One electron on the bare nuclei of C₂H₂ClF (SMILES C=C(F)Cl)

The 6 nuclei of C₂H₂ClF are fixed by this idealized Z-matrix, in bohr and degrees:
C1
C2 C1 2.5
F3 C2 2.55 C1 119
Cl4 C2 3.25 C1 121 F3 180
H5 C1 2.05 C2 122 F3 180
H6 C1 2.05 C2 120 F3 0
One nonrelativistic electron in ℝ³ has H = −½Δ − Σ Zᵢ/rᵢ in atomic units. We enclose the deepest levels of this ion, C₂H₂ClF³⁹⁺.

Bounds are rounded outwards (lower ones down, upper ones up). Percentages come from the printed numbers.

Near a nucleus Z, the other 5 attract by Φ + U₁ + U₂ + …, where the multipole Uₗ has the angular mean square (Mₗrˡ)²/(2l+1), so M₁ is the field. Its 1s level should be near e = −Z²/2 − Φ. Distances are shown rounded, but all sums use them unrounded.
F3: Φ = 6/4.35 + 6/2.55 + 17/5.04 + 1/6.25 + 1/4.78 ≈ 7.477, so e ≈ −47.977. The fields, 0.92 from C2, 0.67 from Cl4, 0.32 from C1, 0.044 from H6 and 1 more, combine to M₁ = 1.81; M₂ = 0.486 and M₃ = 0.153.
Cl4: Φ = 6/5.02 + 6/3.25 + 9/5.04 + 1/5.36 + 1/6.92 ≈ 5.160, so e ≈ −149.660. The fields, 0.57 from C2, 0.35 from F3, 0.24 from C1, 0.035 from H5 and 1 more, combine to M₁ = 1.15; M₂ = 0.264 and M₃ = 0.066.

Cutting space into disjoint balls and their exterior, with Neumann conditions, lowers every level. For a nucleus alone in a ball of radius d, the slopes of hydrogen's regular s and p solutions at Zd give floors, in units of Z²: Cl (d = 0.9) has its first two levels above −0.501×289 and −0.126×289; F (d = 1.1) has its first two levels above −0.501×81 and −0.142×81; C (d = 0.7) has no level under −0.522×36; H (d = 0.6) has no level under −2.557. In Cl4's ball the others attract by at most Σ Z/(distance − 0.9) ≈ 6/4.12 + 6/2.35 + 9/4.14 + 1/4.46 + 1/6.02, which rounds up to 6.6. The exterior's potential is harmonic, so it is lowest on some ball's surface. For each ball, here are that attraction, the floors under its first two levels, and the floor under the potential on its surface.
ball | others | first | second | surface
C1 | 11.3 | −30.1 | – | −19.9
C2 | 15.5 | −34.3 | – | −24.1
F3 | 10.8 | −51.4 | −22.4 | −19.0
Cl4 | 6.6 | −151.4 | −43.1 | −25.5
H5 (the worst H) | 11.5 | −14.1 | – | −13.2
So at most 2 levels lie under ρ = −43.1, set by Cl4's second level, and the ground energy is at least −151.4, against −800 for the united atom. The balls tried give no ρ a full hartree above the 1s levels of C, so those aren't enclosed.

With that count, Temple's lower bound lies about σ²/(−43.1 − e) under the energy of a trial function with variance σ². A plain 1s has σ² ≈ M₁²/Z² + 9M₂²/2Z⁴ + 45M₃²/Z⁶. The factor 1 + Σ Uₗ(1/(lZ²) + r/((l+1)Z)), over l ≤ L, cancels those multipoles and gains about 9M₁²/4Z⁴ + 15M₂²/2Z⁶ + 525M₃²/8Z⁸.
F3: σ² ≈ 1.81²/81 + 0.486²/1458 + 0.153²/11810 ≈ 0.041, and with every remainder bounded it is at most 0.041, costing 0.041/4.88 = 0.0084. Polarizing gains 0.0011 + 3.3×10⁻⁶ + 3.6×10⁻⁸, and leaves σ² ≤ 0.00023, 1.3×10⁻⁵, 9.7×10⁻⁶ for L = 1, 2, 3.
Cl4: σ² ≈ 1.15²/289 + 0.264²/18560 + 0.066²/536390 ≈ 0.0046, and with every remainder bounded it is at most 0.0046, costing 0.0046/107 = 4.3×10⁻⁵. Polarizing gains 3.6×10⁻⁵ + 2.2×10⁻⁸ + 4.1×10⁻¹¹, and leaves σ² ≤ 4.1×10⁻⁶, 1.8×10⁻⁸, 9.1×10⁻⁹ for L = 1, 2, 3.

Lehmann's method treats the 2 functions together: if (H−λ)(H−ρ) is negative on the span of m of them, m levels lie between λ and ρ. Terms between sites are bounded by Cauchy–Schwarz. This and Ritz's upper bounds take 0.2 s of interval arithmetic. The table has each level's enclosure without polarization, its widths before rounding as L grows, and the best enclosure.
level | near | L=0 | widths at L=1, 2, 3 | best | width/Φ
1 | Cl4 | [−149.660336, −149.660292] | 4×10⁻⁸, 2×10⁻¹⁰, 8×10⁻¹¹ | [−149.660328109, −149.660328108] | 2×10⁻⁸%
2 | F3 | [−47.9857, −47.9773] | 5×10⁻⁵, 2×10⁻⁶, 2×10⁻⁶ | [−47.978436, −47.978433] | 4×10⁻⁵%

To more digits F3's e is in [−47.9773060, −47.9773059], so level 2 lies between 0.00112 and 0.00114 below it. The balls' −151.4 was 1.2% too low.